Bounds from closed walks for the mass-imbalanced Hubbard model on the square lattice at n = 1

Spin-½ electrons move on an infinite two-dimensional lattice. The bond vectors, in the lattice basis, are (1,0), (0,1). Each site has four bonds.

  H = Σ_bonds [−t↑ T↑_ij − t↓ T↓_ij] + Σ_sites U d_i,

with T↑_ij = c†_i↑ c_j↑ + h.c., T↓_ij = c†_i↓ c_j↓ + h.c., n_i = n_i↑ + n_i↓ and d_i = n_i↑ n_i↓. Here t↑ = 1, t↓ = 0.5 and U = 3. There is n = 1 electron per site, with any magnetization, and e is the ground-state energy per site. What do closed walks prove about e and ⟨d⟩?

Bounds are rounded outwards (lower ones down, upper ones up). Gaps come from the printed bounds, as does the percentage after “at least”, which is rounded down.

The Langer–Mattis bound. The lattice is bipartite, so averaging over particle–hole conjugation makes every ⟨n_iσ⟩ = ½. Then b_iσ = (2n_i,−σ − 1)c_iσ has {b, b†} = 1 and ⟨{c, b†}⟩ = 0, so c and b obey Pauli's principle as two orbitals would. Since d = (c†b + b†c)/4 + n_σ/2, H is quadratic in them apart from U/4 per site, and a level ε of the spin-up hopping matrix gives the block [[ε, 0.5], [0.5, 0]] for spin up and 0.5 times that for spin down, with U shared in the ratio of the hoppings. Filling the negative levels gives
  e ≥ 0.75 − avg √(0.5625ε² + 0.5625),
where avg is the mean over that matrix's spectrum. The Fermi sea of the mean hopping in a staggered magnetic field ±Δ has ⟨d_i⟩ = ¼ − m_i², m_i being its staggered shift of ⟨n_i↑⟩. With |U|m² ≥ 2Δm − Δ²/|U|,
  e ≤ 0.75 + Δ²/3 − avg √(0.5625ε² + Δ²).

The band is ε = −2 cos k₁ − 2 cos k₂. Let w count the walks of j steps to each site. Then Σw², averaged over the start, is M_2j = avg ε^2j.
  From the origin, by j:
    1: 1 on (−1,0), (0,−1), (0,1), (1,0). Σw² = 4.
    2: 4 on (0,0); 2 on (−1,−1), (−1,1), (1,−1), (1,1); 1 on (−2,0), (0,−2), (0,2), (2,0). Σw² = 36.
    3: 9 on (−1,0), (0,−1), (0,1), (1,0); 3 on (−2,−1), (−2,1), (−1,−2), (−1,2), (1,−2), (1,2), (2,−1), (2,1); 1 on (−3,0), (0,−3), (0,3), (3,0). Σw² = 400.
    4: 36 on (0,0); 24 on 4 sites; 16 on 4 sites; 6 on 4 sites; 4 on 8 sites; 1 on 4 sites. Σw² = 4900.
    5: 100 on 4 sites; 50 on 8 sites; 25 on 4 sites; 10 on 8 sites; 5 on 8 sites; 1 on 4 sites. Σw² = 63504.
    6: 400 on (0,0); 300 on 4 sites; 225 on 4 sites; 120 on 4 sites; 90 on 8 sites; 36 on 4 sites; 20 on 4 sites; 15 on 8 sites; 6 on 8 sites; 1 on 4 sites. Σw² = 853776.
So M_2 = 4, M_4 = 36, M_6 = 400, M_8 = 4900, M_10 = 63504 and M_12 = 853776.

In x = ε², the square root has negative even derivatives and positive odd ones. So Gauss's quadrature overestimates its mean, and Radau's, with an extra node at x = 0, underestimates it.
  One Gauss node, at M_2: e ≥ 0.75 − √(0.5625 × 4 + 0.5625) ≥ −0.9271.
  One Radau node, at M_4/M_2 = 9 with weight M_2²/M_4 = 4/9, and Δ = 1.1: 0.75 + 121/300 − (5/9) × 1.1 − (4/9)√(0.5625 × 9 + 1.21) gives e ≤ −0.5708.
More nodes are zeros of the orthogonal polynomials P_(j+1) = εP_j − a_j P_(j−1), with a_j = 4, 5, 3.8, 409/95, 30095/7771, ≈4.1692. Numbers marked ≈ are rounded from exact fractions, which the later steps use. An equation with ≈ has rounded coefficients, and the nodes solve the exact one. Each sum is of weight × square root, and its bound is certified from unrounded values.
  Gauss, to M_6: 5x² − 64x + 76 = 0 at 1.32457 and 11.47543; 0.73643 × 1.14349 + 0.26357 × 2.64904 ≈ 1.54031, so e ≥ −0.7904.
  Radau, to M_8, Δ = 1.06: 19x² − 325x + 1025 = 0 at 4.17084 and 12.93443; 0.39903 × 1.06000 + 0.43056 × 1.86271 + 0.17041 × 2.89814 ≈ 1.71885, so e ≤ −0.5943.
  Gauss, to M_10: 409x³ − 8580x² + 42339x − 24076 = 0 at 0.65216, 6.55429 and 13.77155; 0.58063 × 0.96402 + 0.29846 × 2.06138 + 0.12091 × 2.88253 ≈ 1.52351, so e ≥ −0.7736.
  Radau, to M_12, Δ = 1.04: x³ − 25.147x² + 174.83x − 283.78 ≈ 0 at 2.33397, 8.48728 and 14.32596; 0.31625 × 1.04000 + 0.37786 × 1.54740 + 0.21649 × 2.41985 + 0.08940 × 3.02324 ≈ 1.70775, so e ≤ −0.5972.
Walks of 16 steps give −0.7703 ≤ e ≤ −0.5976, and of 24 steps give −0.7693 ≤ e ≤ −0.5977, and of 32 steps give −0.7692 ≤ e ≤ −0.5977, in <0.1 s. By Radau's rule the lower formula is at most −0.7691.

Anderson's bound instead spreads one cell of H − μN over equivalent terms of an operator h on the sites 01 02 10 11 12 21, numbered from 1, and takes its lowest level over all particle numbers. Sites are named by position, so 10 is the site at (1,0). The best weights, at μ = 1.5, round to
  h = −0.13(T↓_12 + T↓_25)/2 − 0.5(T↓_14 + T↓_45)/2 − 0.37(T↓_34 + T↓_46)/2 − 0.15(T↑_12 + T↑_25)/2 − (T↑_14 + T↑_45)/2 − 0.85(T↑_34 + T↑_46)/2 + 0.22(d_1 + d_5)/2 + 0.21 d_2 + 0.05(d_3 + d_6)/2 + 2.52 d_4 − 0.11(n_1 + n_5)/2 − 0.1 n_2 − 0.03(n_3 + n_6)/2 − 1.26 n_4.
With 0, 1, 2, … electrons the lowest levels are about 0.00, −1.76, −2.19, −2.32, −2.386, −2.415, −2.424, −2.420, −2.390, −2.33, −2.19, −1.76, 0.00. The proved minimum gives e ≥ −2.4245 + 1.5 = −0.9245. A separate certificate, not shown, has less rounded coefficients, and its own minimum over all particle numbers gives −0.9244.
Below, U varies, and the best bounds' gap is relative to |upper bound|.
U | Langer–Mattis | cluster | upper bound | gap
0.75 | −1.0649 | −1.3242 | −1.0230 | 4.1%
1.5 | −0.9455 | −1.1712 | −0.8535 | 11%
3 | −0.7692 | −0.9244 | −0.5977 | 29%
6 | −0.5485 | −0.5937 | −0.3493 | 57%
12 | −0.3349 | −0.3004 | −0.1839 | 63%
The cluster is better at U = 12. At large U the two formulas tend to −4.5/|U| and −2.25/|U|.

At U = 3, a Hartree–Fock state in a doubled cell (local spins up to 0.35, hardly any net spin, densities that differ by up to 0.13 on equivalent sites) improves the upper bound to −0.6090, so at least 6% of the gap between the two 32-step bounds lies on the upper side. Thus −0.7692 ≤ e ≤ −0.6090. The lower bound comes from walks of 32 steps, by a separate certificate that is not shown. Since e is concave in U with slope ⟨d⟩, the chord to U = 12 gives ⟨d⟩ ≥ (−0.3004 + 0.6090)/9 ≥ 0.034, and that to U = 0.75 gives ⟨d⟩ ≤ (−0.6090 + 1.0649)/2.25 ≤ 0.203. Uncertified, the lower formula's slope is 0.098, and the best trial state has 0.125.